Ising model on the breathing square lattice, with J₁, J₂, J₃, J₄, J₅ and J₆

The infinite breathing square lattice has sites (0,0), (3,0), (0,3), (3,3), repeated with periods (7,0) and (0,7), with metric R² = x² + y². Each site has a spin σ = ±1, and H = Σ J σᵢσⱼ, counting each pair once, with couplings labelled by symmetry class.

class | R² | example | pairs per site
1 | 9 | (0,0) to (3,0) | 1
2 | 16 | (−4,0) to (0,0) | 1
3 | 18 | (0,0) to (3,3) | 1/2
4 | 25 | (−4,0) to (0,3) | 1
5 | 32 | (−4,−4) to (0,0) | 1/2
6 | 49 | (0,0) to (7,0) | 2

Bound the ground-state energy per site, E₀, for (J₁, J₂, J₃, J₄, J₅, J₆) = (4, 1, −1, 1, 1, 1), (−10, −6, −3, 1, 3, 3), (−5, 2, 2, 1, −2, −2) and (3, 1, −1, −1, 1, 1).

With spatial averages C = ⟨σᵢσⱼ⟩, the energy per site is E = J₁C₁ + J₂C₂ + (1/2)J₃C₃ + J₄C₄ + (1/2)J₅C₅ + 2J₆C₆. An inequality that holds in every state of a small cluster can be averaged over all the cluster's symmetry images. That makes it a linear constraint on these moments in any configuration, periodic or not. Below, a, b, c, … are the values on a cluster's sites, in order, and brackets give the classes of their pairs. Each step adds a constraint that the last optimum violates, and minimizes E again. The steps were picked from a wider search, with the final certificate known.

For (4, 1, −1, 1, 1, 1), E = 4C₁ + C₂ − (1/2)C₃ + C₄ + (1/2)C₅ + 2C₆. Term by term, E ≥ −9 at the moments (C₁, C₂, C₃, C₄, C₅, C₆) = (−1, −1, 1, −1, −1, −1).
On the right triangle a (−4,0), b (0,0), c (0,3) [bc in class 1; ab in 2; ac in 4], ⟨(a+b+c)²⟩ = 3 + 2C₁ + 2C₂ + 2C₄ ≥ 1, as the sum is odd, so L₁ = 1 + C₁ + C₂ + C₄ ≥ 0. It was −2 at the last optimum; now linear programming gives E ≥ −7 at (−1, −1, 1, 1, −1, −1).
On the triangle a (−4,0), b (3,0), c (0,3) [bc in 3; ac in 4; ab in 6], (a+b−c)² ≥ 1 gives L₂ = 1 − C₃ − C₄ + C₆ ≥ 0. It was −2, but (−1, 1, 1, −1, −1, −1) still reaches −7.
On (0,−4), (−4,0), (0,0) [ac, bc in 2; ab in 5], (a+b−c)² ≥ 1 gives L₃ = 1 − 2C₂ + C₅ ≥ 0. It was −2; now E ≥ −13/2 at (−1, 0, 0, 0, −1, −1).
On (0,0), (3,0), (0,3) [ab, ac in 1; bc in 3], (a+b+c)² ≥ 1 gives L₄ = 1 + 2C₁ + C₃ ≥ 0. It was −1; now E ≥ −6 at (−1, 1, 1, −1, 1, −1).
The certificate is E + 6 = 2L₁ + L₂ + (1/2)L₃ + (1/2)L₄ + (1 + C₁) + (1 + C₆), in which no term is negative. From above, a search of periodic cells suggests σ = −1 only where x + y ≡ 0 mod 2 (8-site cell). Per cell 8 of 8, 0 of 8, 0 of 4, 8 of 8, 0 of 4 and 16 of 16 pairs are antiparallel, which matches the optimum, so E₀ = −6.
Relative to the ordering energy (a uniformly random configuration’s energy minus this one’s), 6, the gap went 50%, 17%, 17%, 8.3%, 0, and dropping one constraint reopens it to 50% (L₁), 17% (L₂), 17% (L₃) or 8.3% (L₄). For general couplings the multipliers are J₂ + J₅ on L₁, J₂ − J₄ + J₅ on L₂, J₅/2 on L₃, (2J₂ + J₃ − 2J₄ + 2J₅)/2 on L₄, J₁ − 3J₂ − J₃ + 2J₄ − 3J₅ on (1 + C₁) and J₄ + 2J₆ − J₂ − J₅ on (1 + C₆). Varying J₆ alone, the proof holds for J₆ ≥ 1/2. Below 1/2 the structure is beaten by σ = −1 only where 2x + y ≡ 0, 9, 10, 13 mod 14 (8-site cell), with moments (−1, 0, 1, 0, −1, 0).

For (−10, −6, −3, 1, 3, 3), E = −10C₁ − 6C₂ − (3/2)C₃ + C₄ + (3/2)C₅ + 6C₆. With L₁ to L₄, E ≥ −23 at (1, 1, 1, −1, 1, −1).
On (−4,0), (0,0), (3,0) [bc in 1; ab in 2; ac in 6], (a−b+c)² ≥ 1 gives L₅ = 1 − C₁ − C₂ + C₆ ≥ 0. It was −2; now E ≥ −14 at (1, 0, 1, −1, −1, 0).
On the sites of L₂, (a−b+c)² ≥ 1 gives L₆ = 1 − C₃ + C₄ − C₆ ≥ 0. It was −1, but (1, −1, 1, −1, −1, −1) still reaches −14.
On the sites of L₃, (a+b+c)² ≥ 1 gives L₇ = 1 + 2C₂ + C₅ ≥ 0. It was −2; now E ≥ −13 at (1, 0, 1, 0, −1, 0).
The certificate is E + 13 = 7L₅ + L₆ + (1/2)L₇ + 3(1 − C₁) + (1/2)(1 − C₃) + (1 + C₅). Take σ = −1 only where y ≡ 0, 3 mod 14 (8-site cell). Per cell 0 of 8, 4 of 8, 0 of 4, 4 of 8, 4 of 4 and 8 of 16 pairs are antiparallel, which matches the optimum, so E₀ = −13.
Relative to the ordering energy, 13, the gap went 77%, 7.7%, 7.7%, 0, and dropping one constraint reopens it to 77% (L₅), 7.7% (L₆) or 7.7% (L₇). The simpler choice of σ = +1 everywhere has moments (1, 1, 1, 1, 1, 1), so the certificate's nonzero terms are L₇ = 4 and 1 + C₅ = 2, and it lies (1/2)·4 + 2 = 4 above the lower bound.

For (−5, 2, 2, 1, −2, −2), E = −5C₁ + 2C₂ + C₃ + C₄ − C₅ − 4C₆. With L₁ to L₇, E ≥ −14 at (1, −1, −1, −1, 1, 1).
On the sites of L₅, (a+b−c)² ≥ 1 gives L₈ = 1 − C₁ + C₂ − C₆ ≥ 0. It was −2; now E ≥ −10 at (1, 1, −1, −1, 1, 1).
On the sites of L₄, (b+c−a)² ≥ 1 gives L₉ = 1 − 2C₁ + C₃ ≥ 0. It was −2; now E ≥ −7 at (0, 0, −1, −1, 1, 1).
On (0,−4), (−4,0), (3,0) [ac in 4; ab in 5; bc in 6], (a−b+c)² ≥ 1 gives L₁₀ = 1 + C₄ − C₅ − C₆ ≥ 0. It was −2; now E ≥ −6 at (1, 1, 1, 1, 1, 1).
The certificate is E + 6 = (1/2)L₆ + 2L₈ + (3/2)L₉ + (1/2)L₁₀ + (1/2)(1 − C₅) + (1 − C₆). Take σ = +1 everywhere. Per cell 0 of 4, 0 of 4, 0 of 2, 0 of 4, 0 of 2 and 0 of 8 pairs are antiparallel, which matches the optimum, so E₀ = −6.
Relative to the ordering energy, 6, the gap went 133%, 67%, 17%, 0, and dropping one constraint reopens it to 67% (L₈), 33% (L₉) or 17% (L₁₀). Dropping just L₆ costs nothing. For general couplings the multipliers are (−J₁ − J₂ − J₃)/2 on L₆, J₂ on L₈, (−J₁ − J₂)/2 on L₉, (J₁ + J₂ + J₃ + 2J₄)/2 on L₁₀, (−J₁ − J₂ − J₃ − 2J₄ − J₅)/2 on (1 − C₅) and −J₂ − J₄ − 2J₆ on (1 − C₆). Varying J₂ alone, the proof holds for 1 ≤ J₂ ≤ 3. Above 3 the structure is beaten by σ = −1 only where x + y ≡ 0, 3, 6 mod 14 (8-site cell), with moments (1, −1, 1, −1, 1, −1).

For (3, 1, −1, −1, 1, 1), E = 3C₁ + C₂ − (1/2)C₃ − C₄ + (1/2)C₅ + 2C₆. With L₁ to L₁₀, E ≥ −13/3 at (−2/3, 0, 1/3, −1/3, −1, −1).
On the sites of L₅, (a+b+c)² ≥ 1 gives L₁₁ = 1 + C₁ + C₂ + C₆ ≥ 0. It was −2/3; now E ≥ −4 at (−1, 0, 1, 0, −1, 0).
The certificate is E + 4 = (1/2)L₁ + (3/2)L₂ + L₄ + (1/2)L₁₁ + (1/2)(1 + C₅). Take σ = −1 only where 2x + y ≡ 0, 9, 10, 13 mod 14 (8-site cell). Per cell 8 of 8, 4 of 8, 0 of 4, 4 of 8, 4 of 4 and 8 of 16 pairs are antiparallel, which matches the optimum, so E₀ = −4.
Relative to the ordering energy, 4, the gap went 8.3%, 0, and dropping one constraint reopens it to 25% (L₂), 13% (L₄) or 8.3% (L₁₁). Dropping just L₁ costs nothing. The simpler choice of σ = −1 only where x + y ≡ 3 mod 7 (4-site cell) has moments (−1, −1, 1, 1, 1, 1), so the certificate's nonzero term is 1 + C₅ = 2, and it lies (1/2)·2 = 1 above the lower bound.

The searches whose results were kept took under 0.01 s, with candidate clusters and inequalities already listed.